Bounds from closed walks for the Hubbard model on the two-leg ladder at n = 1

Spin-½ electrons move on an infinite one-dimensional lattice with sites A and B in each cell. Each cell's bonds, with the far end's cell offset in brackets, are of two types:
  α (legs): A–A(1), B–B(1), with t = 1
  β (rungs): A–B, with t = 0.7
Each site has three bonds.

  H = −Σ_bonds t T_ij + Σ_sites U d_i,

with T_ij = Σ_σ (c†_iσ c_jσ + h.c.), n_i = n_i↑ + n_i↓ and d_i = n_i↑ n_i↓. Here U = 10. There is n = 1 electron per site, and e is the ground-state energy per site. What do closed walks prove about e and ⟨d⟩?

Bounds are rounded outwards (lower ones down, upper ones up). Gaps come from the printed bounds, as does the percentage after “at least”, which is rounded down.

The Langer–Mattis bound. The lattice is bipartite, so averaging over particle–hole conjugation makes every ⟨n_iσ⟩ = ½. Then b_iσ = (2n_i,−σ − 1)c_iσ has {b, b†} = 1 and ⟨{c, b†}⟩ = 0, so c and b obey Pauli's principle as two orbitals would. Since d = (c†b + b†c)/4 + n_σ/2, H is quadratic in them apart from U/4 per site, and a level ε of the hopping matrix gives the block [[ε, 1.25], [1.25, 0]] for each spin. Filling the negative levels gives
  e ≥ 2.5 − avg √(ε² + 6.25),
where avg is the mean over that matrix's spectrum. The Fermi sea in a staggered magnetic field ±Δ has ⟨d_i⟩ = ¼ − m_i², m_i being its staggered shift of ⟨n_i↑⟩. With |U|m² ≥ 2Δm − Δ²/|U|,
  e ≤ 2.5 + Δ²/10 − avg √(ε² + Δ²).

At wave number k the levels solve ε² + (4 cos k)ε + 1.51 + 2 cos 2k = 0. Let w count the walks of j steps to each site, weighted by the product of their t. Then Σw², averaged over the start, is M_2j = avg ε^2j.
  From A (and likewise B), by j:
    1: 1 on A(−1), A(1); 0.7 on B. Σw² = 2.49.
    2: 2.49 on A; 1.4 on B(−1), B(1); 1 on A(−2), A(2). Σw² = 12.1201.
    3: 4.543 on B; 4.47 on A(−1), A(1); 2.1 on B(−2), B(2); 1 on A(−3), A(3). Σw² = 71.420649.
    4: 12.1201 on A; 9.772 on B(−1), B(1); 6.94 on A(−2), A(2); 2.8 on B(−3), B(3); 1 on A(−4), A(4). Σw² ≈ 451.89.
Carried on to j = 6, this gives M_2 = 2.49, M_4 = 12.1201, M_6 = 71.420649, M_8 ≈ 451.89, M_10 ≈ 2957.4 and M_12 ≈ 19742. Numbers marked ≈ are rounded from exact fractions, which the later steps use.

In x = ε², the square root has negative even derivatives and positive odd ones. So Gauss's quadrature overestimates its mean, and Radau's, with an extra node at x = 0, underestimates it.
  One Gauss node, at M_2: e ≥ 2.5 − √(2.49 + 6.25) ≥ −0.4564.
  One Radau node, at M_4/M_2 ≈ 4.8675 with weight M_2²/M_4 ≈ 0.51156, and Δ = 4.8: 2.5 + 2.304 − (0.48844) × 4.8 − (0.51156)√(4.8675 + 23.04) gives e ≤ −0.2429.
More nodes are zeros of the orthogonal polynomials P_(j+1) = εP_j − a_j P_(j−1), with a_j = 2.49, 592/249, ≈2.0990, ≈1.4230, ≈1.9362, ≈2.0347. An equation with ≈ has rounded coefficients, and the nodes solve the exact one. Each sum is of weight × square root, and its bound is certified from unrounded values.
  Gauss, to M_6: x² − 6.9665x + 5.2265 ≈ 0 at 0.85522 and 6.11127; 0.68897 × 2.66556 + 0.31103 × 3.51586 ≈ 2.93003, so e ≥ −0.4301.
  Radau, to M_8, Δ = 4.8: x² − 8.3895x + 12.153 ≈ 0 at 1.86173 and 6.52776; 0.27839 × 4.80000 + 0.47589 × 4.99016 + 0.24572 × 5.43762 ≈ 5.04717, so e ≤ −0.2431.
  Gauss, to M_10: x³ − 10.326x² + 25.641x − 10.119 ≈ 0 at 0.48488, 3.09265 and 6.74812; 0.51957 × 2.59516 + 0.27464 × 3.05657 + 0.20579 × 3.60529 ≈ 2.92976, so e ≥ −0.4298.
  Radau, to M_12, Δ = 4.8: x³ − 12.36x² + 42.711x − 34.847 ≈ 0 at 1.18085, 4.27243 and 6.90708; 0.19755 × 4.80000 + 0.44984 × 4.92147 + 0.18094 × 5.22613 + 0.17167 × 5.47239 ≈ 5.04718, so e ≤ −0.2431.
Walks of 16, 24 or 32 steps give −0.4298 ≤ e ≤ −0.2431, in <0.1 s. By Radau's rule the lower formula is at most −0.4297.

Anderson's bound instead spreads one cell of H − μN over equivalent terms of an operator h on the sites A0 B0 A1 B1 A2 B2, numbered from 1, and takes its lowest level over all particle numbers. Sites are named by position, so B1 is site B of cell 1. The best weights, at μ = 5.66, round to
  h = −2(T_13 + T_24 + T_35 + T_46)/4 − 0.1(T_12 + T_56)/2 − 0.6 T_34 + 2.74(d_1 + d_2 + d_5 + d_6)/4 + 17.26(d_3 + d_4)/2 − 2.25(n_1 + n_2 + n_5 + n_6)/4 − 9.07(n_3 + n_4)/2.
With 0, 1, 2, … electrons the lowest levels are about 0.00, −5.24, −9.48, −10.30, −11.07, −11.60, −12.067, −12.040, −11.95, −11.62, −11.24, −7.44, −2.64. The proved minimum gives e ≥ [−12.0672 + 5.66 × 2]/2 = −0.3736.
Below, U varies, and the best bounds' gap is relative to |upper bound|.
U | Langer–Mattis | cluster | upper bound | gap
2.5 | −0.9190 | −1.0392 | −0.7627 | 20%
5 | −0.6789 | −0.6964 | −0.4571 | 49%
10 | −0.4298 | −0.3736 | −0.2431 | 54%
20 | −0.2382 | −0.1824 | −0.1237 | 47%
40 | −0.1231 | −0.0886 | −0.0621 | 43%
The cluster is better at U = 10, 20 and 40. At large U the two formulas tend to −4.98/|U| and −2.49/|U|.

At U = 10, a matrix-product state of bond dimension 100 improves the upper bound to −0.3016, so at least 31% of the gap between the two 32-step bounds lies on the upper side. Thus −0.3736 ≤ e ≤ −0.3016. The lower bound comes from the cluster, as worked above. Since e is concave in U with slope ⟨d⟩, the chord to U = 20 gives ⟨d⟩ ≥ (−0.1824 + 0.3016)/10 ≥ 0.011, and that to U = 5 gives ⟨d⟩ ≤ (−0.3016 + 0.6789)/5 ≤ 0.076. Uncertified, the lower formula's slope is 0.033, and the best trial state has 0.027.